The ground-state spin of Fe₇ as a sulfide-bridged trigonal prism with one end capped

Site 1 is Fe³⁺ (s = 5/2); sites 2…7 are Fe²⁺ (s = 2). H = Σ J Sᵢ·Sⱼ over 12 bonds (model values, cm⁻¹):
J = 150 on 2–5, 3–6, 4–7
J = 100 on 1–2, 1–3, 1–4
J = 50 on 2–3, 2–4, 3–4, 5–6, 5–7, 6–7
Without diagonalizing, which total spin from 1/2 to 29/2 has the least energy E(S)? M is the total Sᶻ.

Bounds are rounded outwards (lower ones down, upper ones up). Differences and the percentage come from the printed bounds.

Lieb–Mattis fails on the loop 1–2–3–1, with its 3 antiferromagnetic bonds. A best collinear state turns 3, 4, 5 down and frustrates 1–2, 3–4, 6–7, for an energy −4500 + 2×900 = −2700 and |M| = 5/2.

S(A) sums the spins on the sites A, and a ⊗ b → c gives the sizes of two spins and of their sum. In a coupled state Sᵢ acts as gᵢS(A) (projection theorem), with g = 1 at first. Joining A to B adds the energy K times the product S(A)·S(B), where K = Σ J gᵢgⱼ over the bonds between them:
  Align S(1,6) to 9/2: g = 4/9 for s = 2 and 5/9 for s = 5/2.
  Align S(2,7) to 4: g = 1/2.
  Align S(4,5) to 4: g = 1/2.
  S(2,7) with S(4,5), 4 ⊗ 4 → 1: product (2 − 20 − 20)/2 = −19, K = 2×50×(1/2)×(1/2) + 2×150×(1/2)×(1/2) = 100, energy −1900; g scales by 1/2 and 1/2.
  S(1,6) with S₃, 9/2 ⊗ 2 → 5/2: product (8.75 − 24.75 − 6)/2 = −11, K = 100×(5/9) + 150×(4/9) = 1100/9, energy −12100/9; g scales by (24.75 − 11)/8.75 = 11/7 and −4/7.
  S(1,3,6) with S(2,4,5,7), 5/2 ⊗ 1 → 3/2: product (3.75 − 8.75 − 2)/2 = −3.5, K = 2×100×(1/4)×(55/63) + 2×50×(−4/7)×(1/4) + 2×50×(1/4)×(44/63) = 2950/63, energy −1475/9.
So min E ≤ −1900 − 12100/9 − 1475/9 = −10225/3, with S = 3/2. A matrix-product state certifies E(3/2) ≤ −3615.6. Any sector with a lower bound above that is out.

Split H − 485M into solvable pieces, whose minima add up to a lower bound. M′ is a piece's own M:
  130 S₂·S₅ − 215M′ is least at 2 ⊗ 2 → 1: 130×(−5) − 215×1 = −865; likewise S₃·S₆ and S₄·S₇
  20 S₂·S(1,5) − 70M′ is least at 2 ⊗ 9/2 → 5/2: 20×(−11) − 70×(5/2) = −395; likewise S₃·S(1,6) and S₄·S(1,7)
  15 S(1,2,3)² − 75M′ is least at spin 3/2: 15×3.75 − 75×(3/2) = −56.25; likewise S(1,2,4)² and S(1,3,4)²
  25 S(5,6,7)² − 200M′ is least at spin 3: 25×12 − 200×3 = −300
  10 S(1,2,3,4)² − 50M′ is least at spin 3/2: 10×3.75 − 50×(3/2) = −37.5
Bonds in several pieces get their full J: 2×30 + 2×20 = 100 on 1–2; 30 + 20 = 50 on 2–3; 130 + 20 = 150 on 2–5 (and bonds equivalent by symmetry). The pieces' fields total 3×75 + 3×70 + 50 = 485 on 1; 215 + 2×75 + 70 + 50 = 485 on 2, 3, 4; 215 + 200 + 70 = 485 on 5, 6, 7. Subtract the squares' s(s+1) terms, 1651.25. The sum is −3×865 − 3×395 − 3×56.25 − 300 − 37.5 − 1651.25 = −5937.5, so at M = S, E(S) ≥ −5937.5 + 485S. That reaches −3615.6 at S ≈ 4.79, and excludes S ≥ 11/2.

A moment bound minimizes ⟨H⟩ requiring only ⟨O†O⟩ ≥ 0 for spin polynomials O of a given degree (at degree 3, scalars and vectors on connected sites), and that S² acts as S(S+1) in the moments used. Optimality adds two facts about a sector's lowest state: ⟨[H, Sᵢ·Sⱼ×Sₖ]⟩ = 0, and ⟨[O, [H, O]]⟩ ≥ 0 for O = Σ c Sᵢ·Sⱼ. Certified bounds on E(S) (costs are for S = 3/2), with a dash where one wasn't run:
S | multiplets | degree 1 (6 moments, <0.1 s) ≥ | degree 2 (56, <0.1 s) ≥ | + optimality (56, 0.1 s) ≥ | + degree 3 (286, 0.4 s) ≥ | trial ≤
1/2 | 555 | −4162.5 | −3680.4 | −3675.4 | −3624.6 | −3580.6
3/2 | 1020 | −4144.5 | −3689.2 | −3682.5 | −3640.6 | −3615.6
5/2 | 1325 | −4037.6 | −3599.8 | −3596.1 | −3564.4 | −3557.2
7/2 | 1440 | −3844.9 | −3354.2 | – | – | –
9/2 | 1380 | −3567.7 | – | – | – | –
The spins not listed are already excluded.

Degree 1 removes S = 9/2; degree 2 removes S = 5/2 and 7/2; optimality removes none; degree 3 removes none. E(3/2) is enclosed to 25 cm⁻¹ (0.69% of 3615.6). The bounds don't decide between S = 1/2 and 3/2. The trial energy for S = 1/2 is 35 cm⁻¹ above that for 3/2, and E(1/2) is enclosed to 44. The collinear 5/2 is ruled out.

Uncertified mean ⟨Sᶻᵢ⟩ at M = S = 3/2 in the last relaxation (trial state in brackets): 1.89 (1.76) on {1}, −0.65 (−0.63) on {2,3,4}, 0.52 (0.54) on {5,6,7}. Over all sites they add up to M, apart from rounding.